Exactly solvable pieces for the SU(4) Heisenberg model on a bond-depleted body-centred cubic lattice, J = (1, 1/4, 1)

SU(4) spins, each with four colours, sit on an infinite body-centred cubic lattice with 3/8 of its bonds removed. Its 3D cell has four sites (A, B1 to B3), and B1(−1,0,−1) is B1 shifted by (−1,0,−1) cells. Each cell's ten bonds form three symmetry classes:
class 1, J₁ = 1: A–B1, A–B1(−1,0,−1), A–B2, A–B2(0,−1,1), A–B3, A–B3(−1,1,0) (making separate nets)
class 2, J₂ = 1/4: B1–B1(1,0,0), B2–B2(1,0,0), B3–B3(1,0,0) (making chains)
class 3, J₃ = 1: A–A(1,0,0) (making chains)
H = Σ J Pᵢⱼ counts each bond once, and Pᵢⱼ swaps two sites' colours. Bound the ground-state energy per site, e.

Decimal bounds are rounded outwards (lower ones down, upper ones up). Gaps and percentages come from the printed numbers.

Let pₖ be the mean of ⟨P⟩ over class k. The classes have 3/2, 3/4 and 1/4 bonds per site, so e = (3/2)p₁ + (3/16)p₂ + (1/4)p₃. An operator inequality on a small piece, averaged over its symmetry copies, constrains p₁, p₂ and p₃ in any state. Minimizing e under such constraints gives a lower bound. A piece's sites are numbered as listed. The sum C of all swaps within a set equals Σ (column − row) over the boxes of its Young diagram, which has at most four rows, and subsets' diagrams combine by the Littlewood–Richardson rule. Diagrams are given by row lengths, in the order of the C terms.

Single bonds allow −1 ≤ p₁, p₂, p₃ ≤ 1, so e ≥ −31/16, with the optimum p = (−1, −1, −1).

Stars.
(a) On the four-arm star {B1, A, B1(1,0,0), B1(−1,0,0), A(1,0,1)}, P₁₂+P₁₃+P₁₄+P₁₅ = C(1…5) − C(2…5) has minimum −3, at [2,1³] [2,1,1] (C = −5, −2), and next −2, for example at [2,2,1] [2,2] (C = −2, 0). Its bonds 1–2, 1–5 (class 1) and 1–3, 1–4 (class 2) give 2p₁ + 2p₂ ≥ −3, which the last optimum's −4 violates.
(b) On the six-arm star {A, B1, B2, B3, B1(−1,0,−1), B2(0,−1,1), B3(−1,1,0)}, P₁₂+P₁₃+P₁₄+P₁₅+P₁₆+P₁₇ = C(1…7) − C(2…7) has minimum −3, at [2³,1] [2³] (C = −6, −3), [3,2,1,1] [3,2,1] (C = −3, 0) and [4,1³] [4,1,1] (C = 0, 3), and next −2. Its six bonds of class 1 give 6p₁ ≥ −3, which the last optimum's −6 violates.
(c) On the eight-arm star {A, B1, B2, B3, A(1,0,0), A(−1,0,0), B1(−1,0,−1), B2(0,−1,1), B3(−1,1,0)}, P₁₂+P₁₃+P₁₄+P₁₅+P₁₆+P₁₇+P₁₈+P₁₉ = C(1…9) − C(2…9) has minimum −3, at [3,3,2,1] [3,3,2] (C = −3, 0), [4,2,2,1] [4,2,2] (C = −1, 2), [4,3,1,1] [4,3,1] (C = 1, 4) and others, and next −2. Its bonds 1–2, 1–3, 1–4, 1–7, 1–8, 1–9 (class 1) and 1–5, 1–6 (class 3) give 6p₁ + 2p₃ ≥ −3, which the last optimum's −8 violates.
By (a), (b) and (c), e = (3/32)(2p₁ + 2p₂) + (3/32)(6p₁) + (1/8)(6p₁ + 2p₃) ≥ −9/32 − 9/32 − 3/8 = −15/16, now at p = (−1/2, −1, 0).

Complete multipartite pieces gain nothing, as p = (−1/2, −1, 0) still satisfies the one inequality kept for these pieces: 2p₁ + p₂ + p₃ ≥ −4, from equal weights on the square {A, B1(1,0,0), B1, A(1,0,0)} (opposite corners first).

Trial states give upper bounds.
A group of n sites, antisymmetrized in n colours, has P = −1 inside. Between groups of n and m sites with s colours in common, ⟨P⟩ = s/(nm).
Colour {A, B1, B2, B3(−1,1,0)} with 1,2,3,4, and repeat in every cell. Then p₁ = (3 × (−1) + 3 × 1/4)/6 = −3/8, p₂ = 1/4 and p₃ = 1/4, so e ≤ −29/64 < −0.4531.
Random colours have e = 31/64, and the trial state gains 15/16 on that.

Each row keeps the pieces above it, except in the last column. Gaps run from the exact fractions above to the −29/64 of the trial state, relative to that gain.
pieces added | inequalities kept for these pieces (the strongest for each left side) | e ≥ | gap | e ≥ from these and single bonds
single bonds | 6 | −1.9375 | 158% | −1.9375
stars | 10 | −0.9375 | 52% | −0.9375
complete multipartite pieces | 1 | −0.9375 | 52% | −1.9375
Of the inequalities kept in all rows together, seven aren't printed above, as no bound in the table needs them.

So −0.9375 ≤ e ≤ −0.4531. The trial state leaves slack 11/4 in (a), 3/4 in (b) and 5/4 in (c). Multiplied by 3/32, 3/32 and 1/8, that is 53%, 15% and 32% of the gap of 31/64. With e ≤ −29/64, single bonds and the lettered inequalities force −0.500 ≤ p₁ ≤ −0.010. Separable pairs have p₁ ≥ 0, so there are entangled bonds in class 1.

With unweighted pieces alone, the bound depends on the number of colours as follows:
colours | inequalities that decide | e ≥
2 | 2p₁ + 2p₂ ≥ −1 (four-arm star); 6p₁ ≥ −1 (six-arm star); 6p₁ + 2p₃ ≥ −1 (eight-arm star) | −5/16
3 | 2p₁ + 2p₂ ≥ −2 (four-arm star); 6p₁ ≥ −2 (six-arm star); 6p₁ + 2p₃ ≥ −2 (eight-arm star) | −5/8
4 | 2p₁ + 2p₂ ≥ −3 (four-arm star); 6p₁ ≥ −3 (six-arm star); 6p₁ + 2p₃ ≥ −3 (eight-arm star) | −15/16
5 | p₂ ≥ −1 (bond); 6p₁ ≥ −4 (six-arm star); 6p₁ + 2p₃ ≥ −4 (eight-arm star) | −19/16
6 | p₂ ≥ −1 (bond); 6p₁ ≥ −5 (six-arm star); 6p₁ + 2p₃ ≥ −5 (eight-arm star) | −23/16
8 | p₁ ≥ −1 (bond); p₂ ≥ −1 (bond); 6p₁ + 2p₃ ≥ −7 (eight-arm star) | −29/16